Enclosing the natural occupation numbers of [CH₂CHCHCH₂]⁻

C₄H₆⁻ is the planar all-trans zigzag CH₂–CH–CH–CH₂, numbered 1 to 4 in that order. Its chain bonds lie in the yz plane at ±30° to +y, with the even atoms towards +z, and all its angles are 120°. Its bonds, and their symmetric copies, are C1–C2 = 1.42, C2–C3 = 1.42 and C–H = 1.09 Å. Ĥ is the Coulomb Hamiltonian of 5 π electrons (26 more are frozen) in 4 orbitals: π₁² π₂² π₃¹ of Hartree–Fock (ROHF) in cc-pVDZ, and the virtual π combination closest to the STO-3G space. Its rounded integrals define a finite-basis problem, not the continuum one. Energies are in mEh, with totals counted from E(ROHF) = −154.843 Eh. The spin-averaged Fock levels are π₁ −214 (34% each on C2 and C3), π₂ −86 (38% each on C1 and C4), π₃ 194 (33% each on C1 and C4) and π₄ 579 (38% each on C2 and C3). Percentages are uncertified weights of orbitals on atoms and, below, of vectors in excitations i → a of the ROHF determinant (only the largest are listed).

ψ is the lowest of 10 ²Au states (in C₂h), and n₁ ≥ … ≥ n₄ are the eigenvalues of its spin-summed one-electron density matrix. Given sharp floors L under its energy and β under the next level, bound them from the energies E and occupations of trial states φ: Ritz vectors in the Hartree–Fock determinant's Krylov spaces. Bounds are rounded outwards. Widths are taken from the printed bounds; other table entries, intermediate steps and diagnostics use unrounded values.

The margin (±) from Weyl's inequality is rounded up.

The second ²Au level (81% π₁ → π₃), rounded down, is β = 219. A verified Cholesky factorization of Ĥ − β plus a rank-one term proves that only ψ lies below it (this step needs the whole matrix, and is not timed below). A converged Temple bound gives L ≈ −23.327. By Eckart, the angle between φ and ψ has sin²θ ≤ (E − L)/(β − L). Half of any orbital's occupation is a probability, sin²α, and no measurement separates two states by more than their angle, so α moves by at most θ. By min–max this holds for each n_k.

Krylov 2 lies 1.4216 above L, so θ ≤ arcsin √(1.4216/242.327) ≈ 0.07667. Its n₄ = 0.0398 has α = 0.1416, so ψ's lies between 2 sin²(0.1416 − θ) and 2 sin²(0.1416 + θ), in [0.008, 0.094]. Its n₂ = 1.9763 has α = 1.4616, so ψ's lies between 2 sin²(1.4616 − θ) and 2 sin²(1.4616 + θ), in [1.931, 1.998]. Weyl's inequality with the trace distance gives only n₄ = 0.0398 ± 0.154, which does not even prove it positive. The last column divides by the uncertified true n₄ = 0.0423.
φ | dimension | ms to find φ | E − L | θ ≤ | true θ (uncertified) | n₂ of φ | of ψ | n₄ of φ | of ψ | width/n₄
ROHF | 1 | <0.1 | 23.3 | 0.316 | 0.18 | 2 | [1.807, 2] | 0 | [0, 0.193] | 4.6
Krylov 2 | 2 | 0.2 | 1.42 | 0.0767 | 0.063 | 1.9763 | [1.931, 1.998] | 0.0398 | [0.008, 0.094] | 2.0
Krylov 4 | 4 | 0.3 | 0.0506 | 0.0145 | 0.012 | 1.9708 | [1.963, 1.978] | 0.0421 | [0.034, 0.051] | 0.40

With Krylov 4's θ ≤ 0.0145:
occupation | φ's natural orbital | in φ | α | in ψ
n₁ | 100% π₁ | 1.9806 | 1.4722 | [1.974, 1.986]
n₂ | 100% π₂ | 1.9708 | 1.4497 | [1.963, 1.978]
n₃ | 100% π₃ | 1.0064 | 0.7886 | [0.977, 1.036]
n₄ | 100% π₄ | 0.0421 | 0.1457 | [0.034, 0.051]

Between 0.02 and 1.98, a common rule for choosing active orbitals, lie n₂ to n₄, and n₁ remains undecided. Lowering L by 0.1 would widen n₄ to [0.029, 0.058], by 1 to [0.012, 0.089] and by 10 to [0, 0.231].

Varying C2–C3, with new orbitals, Krylov 4 gives:
C2–C3 | E − L | β − L | θ ≤ | n₂ of φ | of ψ | n₄ of φ | of ψ
1.20 Å | 0.0471 | 278 | 0.0131 | 1.9791 (π₂) | [1.973, 1.985] | 0.0335 (π₄) | [0.027, 0.041]
1.42 Å | 0.0506 | 242 | 0.0145 | 1.9708 (π₂) | [1.963, 1.978] | 0.0421 (π₄) | [0.034, 0.051]
1.60 Å | 0.0503 | 223 | 0.0151 | 1.9657 (π₂) | [1.957, 1.974] | 0.0473 (π₄) | [0.038, 0.057]
1.70 Å | 0.0496 | 216 | 0.0152 | 1.9636 (π₂) | [1.955, 1.972] | 0.0495 (π₄) | [0.040, 0.060]